Two protons and five neutrons in the 0g9/2 shell with a Gaussian force: bounds on the lowest I = 23/2, T = 3/2 level

Two protons and five neutrons occupy one j = 9/2 orbit, a finite basis of 20 states, as in the simplest model of ⁸⁷Mo on a ⁸⁰Zr core. In MeV,
H = −2 n₀ − 0.98 n₁ − 1.36 n₂ − 1.42 n₃ − 0.5 n₄ − 1.84 n₅ + 0.24 n₆ − 2.48 n₇ + 1.17 n₈ − 4.99 n₉,
where n_J counts the pairs of angular momentum J = 0, …, 9 (isospin 1 for even J, 0 for odd). The pair energies come, scaled and rounded, from an attraction ∝ exp(−r²/μ²) in even partial waves, and a repulsion half as strong in odd ones, with μ = 2 in units of the oscillator length. Bound E, the lowest of the 31 levels with total spin I = 23/2 and isospin T = 3/2.

Bounds are rounded outwards (lower ones down, upper ones up), and the certificate's collected terms down. Gaps and percentages come from the printed numbers.

⟨H⟩ depends only on the mean n_J ≥ 0, so minimizing it under any conditions that every state obeys bounds E from below. There are 7·6/2 = 21 pairs, so E ≥ 21·(−4.99) = −104.79. Written as a sum over pairs, T² fixes Y = n₀ + n₂ + n₄ + n₆ + n₈ at T(T + 1)/2 + 3·7·5/8 = 15. Likewise I² fixes X = 2 n₁ + 6 n₂ + 12 n₃ + 20 n₄ + 30 n₅ + 42 n₆ + 56 n₇ + 72 n₈ + 90 n₉ at I(I + 1) + 7·5·j(j + 1) = 575/4 + 3465/4 = 1010. These sum rules give −39.25, at n₀ = 305/36, n₈ = 235/36 and n₉ = 6.

The square of the rank-k multipole operator (k = 2, …, 9) can't be negative. Recoupled into pairs, it is G_k = 7 + 2 Σ R_k(J) n_J ≥ 0, with R_k(J) = −10(−1)^J{9/2 9/2 J; 9/2 9/2 k} (a 6j symbol). The isovector one (k ≥ 1) is G′_k = 21 + 2 (Σ_(J even) − 3 Σ_(J odd)) R_k(J) n_J ≥ 0. The SO(5) quasi-spin Casimir gives n₀ = [(7 − v)(19 − v)/4 + t(t + 1) − 15/4]/10 at seniority v and reduced isospin t. State counting allows (v, t) = (3, 1/2), (5, 3/2), (5, 1/2) and (7, 3/2), with n₀ = 13/10, 7/10, 2/5 and 0, so n₀ ≤ 13/10.

Of these 18 inequalities the minimum violates eight. Each step imposes the violated one that raises the bound most. Only the closest runners-up are named, and bounds come from the unrounded minima.
1. G′₁ = 21 − (198 n₀ − 570 n₁ + 174 n₂ − 450 n₃ + 118 n₄ − 234 n₅ + 30 n₆ + 78 n₇ − 90 n₈ + 486 n₉)/99 is −19.5 there. Imposing G′₁ ≥ 0 gives E ≥ −28.46, at n₀ ≈ 6.80, n₁ ≈ 1.37, n₈ ≈ 8.20 and n₉ ≈ 4.63. In its place, G₉ (which was −9.9) would give −34.44, n₀ ≤ 13/10 would give −36.31 and G′₃ (which was −13) would give −36.41.
2. G₃ = 7 − (6006 n₀ + 4550 n₁ + 2093 n₂ − 555 n₃ − 2429 n₄ − 2709 n₅ − 1120 n₆ + 1568 n₇ + 2940 n₈ − 1764 n₉)/3003 is −14.0 there. Imposing G₃ ≥ 0 gives E ≥ −25.86, at n₀ ≈ 4.05, n₃ ≈ 1.54, n₆ ≈ 6.60, n₈ ≈ 4.35 and n₉ ≈ 4.46. In its place, n₀ ≤ 13/10 would give −26.21, G₉ (which was −4.4) would give −26.36 and G₅ (which was −11) would give −27.10.
3. Imposing n₀ ≤ 13/10 gives E ≥ −25.39, at n₀ = 13/10, n₂ ≈ 4.36, n₃ ≈ 1.54, n₆ ≈ 3.61, n₈ ≈ 5.73 and n₉ ≈ 4.46. In its place, G₇ (which was −5.9) would give −25.62.
Now all 18 hold. For a certificate, subtract the conditions with rounded multipliers, collect terms, and give all 21 pairs the lowest coefficient:
H ≥ H − 0.5309 G′₁ − 0.1798 G₃ − 0.1711 (13/10 − n₀) − 3.671 (Y − 15) − 0.01765 (X − 1010)
≥ 60.2615 − 4.0785 n₀ − 3.7996 n₁ − 4.0785 n₂ − 4.0783 n₃ − 4.0367 n₄ − 3.7866 n₅ − 4.0785 n₆ − 2.9563 n₇ − 4.0785 n₈ − 4.0779 n₉
≥ 60.2615 − 21·4.0785 ≥ −25.39.
Leaving out one group at a time, the linear program falls to −34.36 without the G′_k, to −26.21 without the odd-rank G_k and to −25.62 without seniority, and can spare the even-rank G_k.

Trial states in this sector bound E from above. One of greatest G₂, with n_J ≈ 0.75, 0.55, 2.36, 0.71, 2.78, 0.57, 2.80, 1.00, 6.32, 3.17, gives E ≤ −18.91. The best I = 23/2, T = 3/2 vector in 135 determinants (30 ms), with n_J ≈ 0.65, 0.42, 2.39, 0.75, 2.69, 0.63, 3.28, 0.99, 5.99, 3.20, gives E ≤ −19.18. The best vector's excess of 6.21 MeV over −25.39 comes from the certificate's terms (multiplier times value in the unrounded state), led by 0.5309·7.57 for G′₁ (65%), 1.1222·0.991 for n₇ (18%), 0.1798·3.01 for G₃ (9%) and 0.2919·0.634 for n₅ (3%).

For O of the form a†a†a† (T1) or a†a†a (T2), the three-body terms of O†O + OO† ≥ 0 cancel, which leaves 49 matrix conditions on the n_J, of size ≤ 10. Step 3 violates 16, above all T2 at rank 3/2 and isospin 1/2. That one implies −9 n₀ + 4 n₁ − 35 n₂ + 18 n₃ + 95 n₄ + 31 n₅ + 8 n₆ + 34 n₇ − 30 n₈ + 24 n₉ ≥ 0, where step 3 has −173, and this cut alone gives −25.29. With all 49, a minimum (uncertified) has n_J ≈ 0.90, 0.36, 3.16, 0.86, 2.43, 0.39, 2.37, 0.50, 6.14, 3.89.
conditions | E ≥ | gap | time
sum rules | −39.25 | 456% | <1 ms
linear program | −25.39 | 141% | 3 ms
+ T1 | −25.35 | 140% | 30 ms
+ T2 | −22.49 | 75% | 80 ms
Gaps to the upper bound are shares of the 4.40 MeV of binding below −14.78, the mean energy of all T = 3/2 states. So −22.49 ≤ E ≤ −19.18 MeV, with the lower bound from the T2 row, whose own certificate isn't printed.

Nearby spins have these numbers of levels, two lower bounds and upper bound.
I | levels | linear program | + T1, T2 | E ≤
15/2 | 51 | −26.76 | −24.01 | −20.97
17/2 | 49 | −26.50 | −23.70 | −20.77
19/2 | 43 | −26.16 | −23.34 | −19.91
21/2 | 38 | −25.85 | −22.94 | −19.85
23/2 | 31 | −25.39 | −22.49 | −19.18
25/2 | 26 | −24.95 | −21.99 | −18.91
27/2 | 19 | −24.36 | −21.43 | −18.24
29/2 | 15 | −23.86 | −20.82 | −17.83
A further trial vector, of unrestricted spin, puts the lowest T = 3/2 level at or below −22.53. Run on all 21 possible spins, listed or not, the linear program leaves I ≤ 33/2 for it, the least bound among the rest being −22.06 at I = 35/2. Adding T1 and T2 leaves I ≤ 21/2, the least bound among the rest being −22.49 at I = 23/2.